Stability against breakup of a negative biexciton with hole mass 8 and electron mass 1

Five point charges move in continuous three-dimensional space, with H = Σ pᵢ²/2mᵢ + Σᵢ<ⱼ qᵢqⱼ/rᵢⱼ and ħ = 1. Particles 1 to 5 have charges +1, +1, −1, −1, −1 and masses 8, 8, 1, 1, 1. E is the bottom of the spectrum, at zero total momentum. No exclusion principle is imposed, as if identical particles were bosons or all had different internal states. Labels such as 13 name groups of particles. Is there a bound state, and by how much?

All bounds are rounded outwards (lower ones down, upper ones up), with T and the required −V rounded up. Percentages come from the printed numbers and, except the first trial function's, are rounded down.

By the HVZ theorem the continuum starts at the lowest breakup into two fragments. A trial energy proves binding only against lower bounds on those. A fragment with no attraction counts as 0, and a pair with attraction −g/r and ν = 1/mᵢ + 1/mⱼ has −g²/(2ν). Triples are bounded below by a verified local energy (Barta) or by their pairs, and quadruples by a splitting into triples or by H₂'s clamped-nuclei curve. Upper bounds come from Gaussians or from their own breakups. Rounded outwards:
13, 14, 15, 23, 24, 25: g = 1, ν = 1.125, energy [−0.44445, −0.44444]
123, 124, 125: [−0.48896, −0.48744], at least 9.6% below its pair 13
134, 135, 145, 234, 235, 245: [−0.46899, −0.46648], at least 4.9% below its pair 13
1234, 1235, 1245: [−1.01324, −0.95202]
1345, 2345: [−0.66762, −0.46648]

The breakups, up to symmetry, are:
fragments | their charges | energy
1234 + 5 | 0, −1 | [−1.01324, −0.95202]
134 + 25 | −1, 0 | [−0.91344, −0.91092]
123 + 45 | +1, −2 | [−0.48896, −0.48744]
1345 + 2 | −2, +1 | [−0.66762, −0.46648]
345 + 12 | −3, +2 | 0
The lowest is 1234 + 5.

A first trial function is exp(−Σ aᵢⱼrᵢⱼ²), with a₁₃ = a₁₄ = a₁₅ = a₂₃ = a₂₄ = a₂₅ = 0.061 and the rest zero. Its kinetic energy is (3/2)Σaν ≈ (3/2)(6 × 0.061 × 1.125) ≈ 0.618. Each ⟨1/r⟩ is √(8/(πΩ)), where Ω is the pair's resistance in a network of conductances aᵢⱼ: Ω₁₂ = 10.93, Ω₁₃ = Ω₁₄ = Ω₁₅ = Ω₂₃ = Ω₂₄ = Ω₂₅ = 10.93, Ω₃₄ = Ω₃₅ = Ω₄₅ = 16.39. The potential energy is 0.4827 − 6 × 0.4827 + 3 × 0.3942 ≈ −1.231. The total, about −0.613, is 40% short of −1.01324.

Sums of such Gaussians, symmetrized and with every aᵢⱼ locally optimized as a random search adds terms, under a growing cap on their widths, give in ball arithmetic the upper bounds U. Margins are relative, and rounded down.
Gaussians | U | margin below −1.01324 | below −0.95202 (no proof) | seconds
1 | −0.894 | −11.8% | −6.10% | 0.03
4 | −0.996 | −1.71% | 4.61% | 0.2
12 | −1.025 | 1.16% | 7.66% | 0.9
35 | −1.03084 | 1.73% | 8.27% | 2.8
100 | −1.03180 | 1.83% | 8.38% | 13
300 | −1.03190 | 1.84% | 8.39% | 79

U first passes −1.01324 with 12 Gaussians. The system is bound, by at least 0.0186. A separate splitting of H into triples gives E ≥ −1.8120, so the binding energy is at most 0.860.

In the last trial state (⟨1/r⟩ is rounded so as to raise the energy, and ⟨r⟩ is uncertified):
pairs | qᵢqⱼ | ⟨1/r⟩ | ⟨r⟩ | ⟨r⟩ of the pair alone
12 | +1 | 0.50878 | 2.31 | –
13, 14, 15, 23, 24, 25 | −1 | 0.61173 | 2.56 | 1.69
34, 35, 45 | +1 | 0.36595 | 3.61 | –
Its potential energy is thus V ≤ −2.0637, and its kinetic energy is found to be T ≤ 0.58541/m₁ + 0.58541/m₂ + 0.29519/m₃ + 0.29519/m₄ + 0.29519/m₅. For other masses the same state, best dilated, gives E ≤ −V²/(4T). That proves binding if it's below each breakup whose fragments don't have opposite charges, since a 1/r tail binds any that do. For a fragment of three or more, lighter particles keep the lower bound, and ones f times as heavy at worst multiply it by f. For example:
change | T | E ≤ | those breakups ≥ | verdict
m₁ × 0.8 | 1.0503 | −1.0137 | −1.0133 (1234 + 5) | bound
m₁ × 1.25 | 1.0173 | −1.0466 | −1.2666 (1234 + 5) | undecided
m₃ × 0.8 | 1.1058 | −0.9628 | −1.0133 (1234 + 5) | undecided
m₃ × 1.25 | 0.97289 | −1.0943 | −1.2666 (1234 + 5) | undecided
m₁ and m₂ × 0.8 | 1.0686 | −0.9963 | −1.0133 (1234 + 5) | undecided
m₁ and m₂ × 1.25 | 1.0027 | −1.0618 | −1.2666 (1234 + 5) | undecided
m₃, m₄ and m₅ × 0.8 | 1.2534 | −0.8494 | −1.0133 (1234 + 5) | undecided
m₃, m₄ and m₅ × 1.25 | 0.85481 | −1.2455 | −1.2666 (1234 + 5) | undecided
At the original masses it's enough that −V ≥ 2.0452 > √(4 × 1.0320 × 1.01324). The repulsions add up to at most 1.607 and can only raise thresholds, so they could all be 1.1% stronger.